A quantum dot of 19 unit cubes in two layers

Layer 1:
· A B C D
E F G H I
J K L M ·

Layer 2:
· N O P ·
Q · · R ·
S · · · ·

Layers are stacked along z, with x to the right and y up the page. Bound the lowest eigenvalue λ of the continuum −∇² in the union of A to S, with ψ = 0 on its surface. Where is the coarse lower bound's slack?

Bounds are rounded outwards (lower ones down, upper ones up). Gaps come from the printed bounds.

Enlarging the dot lowers λ, so the enclosing 5×3×2 box gives λ ≥ π²(1/25 + 1/9 + 1/4) ≥ 3.958. The ball of the same volume 19, with a radius just under 1.6554, lies lower too (Faber–Krahn), so λ ≥ π²/1.6554² ≥ 3.601. Along a wall-to-wall chord of length ℓ, the kinetic energy is at least π²/ℓ² per unit probability. Summed over the axis-parallel chords through a point, 1/ℓ² is 1/25 + 1/9 + 1/4 = 361/900 in H; 1/16 + 1/9 + 1/4 = 61/144 in A, B and C; 1/25 + 1/4 + 1/4 = 27/50 in E; 1/16 + 1/4 + 1/4 = 9/16 in J; 1/9 + 1/4 + 1/4 = 11/18 in P; 1/25 + 1/9 + 1 = 259/225 in F and G; and no less in D, I, K, L, M, N, O, Q, R and S. So λ ≥ 361π²/900 ≥ 3.958.

A plane section, which costs at least its own lowest level (certified separately), can replace two of the chords. Each cube then pays for its section and for the chord normal to it.

normal | sections and their lower bounds | a cheapest cube | λ ≥
x | CHMPR 4.69; EJQS 4.93; AFKN, BGLO 9.35; DI 12.33 | H: 4.69 + π²/25 | 5.08
y | ABCDNOP 3.49; EFGHIQR 8.03; JKLMS 9.31 | A: 3.49 + π²/9 | 4.58
z | ABCDEFGHIJKLM 1.78; NOPR 9.35; QS 12.33 | A: 1.78 + π²/4 | 4.24

The inscribed 3×3×1 box ABCFGHKLM gives λ ≤ 11π²/9 ≤ 12.07. A better trial state mixes the normalized ground states of four boxes, each extended by zero: u₁ on ABCFGHKLM (3×3×1, level 12.07), u₂ on ABCDFGHI (4×2×1, level 12.96), u₃ on ABCNOP (3×1×2, level 13.44) and u₄ on CHPR (1×2×2, level 14.81). Where they overlap, (∫uᵢuⱼ, ∫∇uᵢ·∇uⱼ) is (0.722, 8.37) for u₁u₂; (0.214, 1.01) for u₁u₃; (0.174, 0.812) for u₁u₄; (0.321, 1.79) for u₂u₃; (0.347, 1.94) for u₂u₄; (0.214, 1.30) for u₃u₄. These are rounded to the safe side, and ψ = 8u₁ + 9u₂ + 10u₃ + 7u₄ has ∫ψ² ≥ 583.158 and ∫|∇ψ|² ≤ 6098.394, so λ ≤ 10.46.

Hersch's method gives each shared face its own number p, and adds p∫ψ² over that face to the energy on one side and −p∫ψ² on the other, which changes nothing in total. Each cube then separates into intervals with these Robin coefficients at their ends (∞ at walls), and λ is at least the lowest cube's level. The table gives each interval's two coefficients and its ground state, with rounded constants and coordinates measured within the cube, and adds up the exact levels, each rounded down.

cube | x ends: ground state | y | z | level ≥
A | (∞, −1.1): sinh(0.553x) | (0.9, ∞): sin(1.99(1−y)) | (∞, 1.5): sin(2.17z) | −0.31 + 3.97 + 4.72 = 8.38
B | (1.1, −0.4): sin(0.459x + 0.39) | (0.8, ∞): sin(1.96(1−y)) | (∞, 1.1): sin(2.06z) | 0.21 + 3.83 + 4.24 = 8.28
C | (0.4, 1.9): cos(1.28x − 0.30) | (0.2, ∞): sin(1.69(1−y)) | (∞, 0.8): sin(1.96z) | 1.63 + 2.85 + 3.83 = 8.31
D | (−1.9, ∞): sinh(1.80(1−x)) | (−0.3, ∞): sin(1.35(1−y)) | (∞, ∞): sin(πz) | −3.24 + 1.82 + 9.86 = 8.44
E | (∞, −1.3): sinh(0.978x) | (0.8, ∞): sin(1.96(1−y)) | (∞, 2.2): sin(2.33z) | −0.96 + 3.83 + 5.41 = 8.28
F | (1.3, −0.9): sinh(0.826x + 0.75) | (1, −0.9): sinh(0.881y + 1.4) | (∞, ∞): sin(πz) | −0.69 − 0.78 + 9.86 = 8.39
G | (0.9, −1): cosh(1.02x + 1.4) | (1.2, −0.8): sinh(0.704y + 0.67) | (∞, ∞): sin(πz) | −1.04 − 0.50 + 9.86 = 8.32
H | (1, 2.2): cos(1.54x − 0.58) | (2.4, −0.2): sin(0.982y + 0.39) | (∞, 1.7): sin(2.22z) | 2.36 + 0.96 + 4.94 = 8.26
I | (−2.2, ∞): sinh(2.14(1−x)) | (∞, 0.3): sin(1.74y) | (∞, ∞): sin(πz) | −4.58 + 3.03 + 9.86 = 8.31
J | (∞, 0.1): sin(1.63x) | (∞, −0.8): sin(0.759y) | (∞, 1.8): sin(2.25z) | 2.66 + 0.57 + 5.04 = 8.27
K | (−0.1, −1): cosh(1.23x − 0.082) | (∞, −1): y | (∞, ∞): sin(πz) | −1.51 + 9.86 = 8.35
L | (1, −0.9): sinh(0.881x + 1.4) | (∞, −1.2): sinh(0.790y) | (∞, ∞): sin(πz) | −0.78 − 0.63 + 9.86 = 8.45
M | (0.9, ∞): sin(1.99(1−x)) | (∞, −2.4): sinh(2.36y) | (∞, ∞): sin(πz) | 3.97 − 5.56 + 9.86 = 8.27
N | (∞, −0.9): sin(0.542x) | (∞, ∞): sin(πy) | (−1.5, ∞): sinh(1.29(1−z)) | 0.29 + 9.86 − 1.66 = 8.49
O | (0.9, −1.1): cosh(1.13x + 1.1) | (∞, ∞): sin(πy) | (−1.1, ∞): sinh(0.553(1−z)) | −1.27 + 9.86 − 0.31 = 8.28
P | (1.1, ∞): sin(2.06(1−x)) | (0.7, ∞): sin(1.92(1−y)) | (−0.8, ∞): sin(0.759(1−z)) | 4.24 + 3.68 + 0.57 = 8.49
Q | (∞, ∞): sin(πx) | (0.5, ∞): sin(1.84(1−y)) | (−2.2, ∞): sinh(2.14(1−z)) | 9.86 + 3.37 − 4.58 = 8.65
R | (∞, ∞): sin(πx) | (∞, −0.7): sin(0.921y) | (−1.7, ∞): sinh(1.55(1−z)) | 9.86 + 0.84 − 2.42 = 8.28
S | (∞, ∞): sin(πx) | (∞, −0.5): sin(1.17y) | (−1.8, ∞): sinh(1.68(1−z)) | 9.86 + 1.35 − 2.82 = 8.39

Hence λ ≥ 8.26, set by H, which beats the planes' 5.08. Subdividing tightens this. Each row below uses the optimal p on its grid for the lower bound, and Rayleigh–Ritz with piecewise triquadratic functions for the upper one. Graded parts grow as 1:3:5 from both ends.

parts per side | numbers p | functions | lower | upper | gap/upper | time
1 | 28 | 57 | 8.33 | 9.49 | 12% | 20 ms
2 equal | 340 | 795 | 8.55 | 9.28 | 7.9% | 90 ms
4 equal | 3184 | 7959 | 8.83 | 9.20 | 4.0% | 1.3 s
4 graded | 3184 | 7959 | 8.93 | 9.18 | 2.7% | 1.3 s
6 graded | 11268 | 28787 | 9.03 | 9.16 | 1.4% | 11 s

With undivided cubes, the best p makes all 19 levels equal, and their Lagrange multipliers act as probabilities. On the best trial state the 19 inequalities have a total slack of 9.16 − 8.33 ≈ 0.83. The shares, uncertified, are:

cube | multiplier | trial probability | slack
C | 20.4% | 24.0% | 15.2%
H | 23.9% | 23.3% | 28.8%
B | 14.0% | 15.0% | 18.7%
P | 10.5% | 9.4% | 13.6%
G | 9.2% | 9.3% | 5.7%
R | 6.2% | 4.9% | 5.2%
O | 5.8% | 4.6% | 4.8%
A | 1.9% | 2.0% | 2.4%
I | 2.1% | 1.8% | 1.6%
D | 1.8% | 1.7% | 1.4%
F | 1.3% | 1.3% | 0.8%
M | 1.2% | 1.0% | 1.0%
L | 0.8% | 0.9% | 0.2%
N | 0.6% | 0.5% | 0.3%
the other five together | 0.3% | 0.3% | 0.3%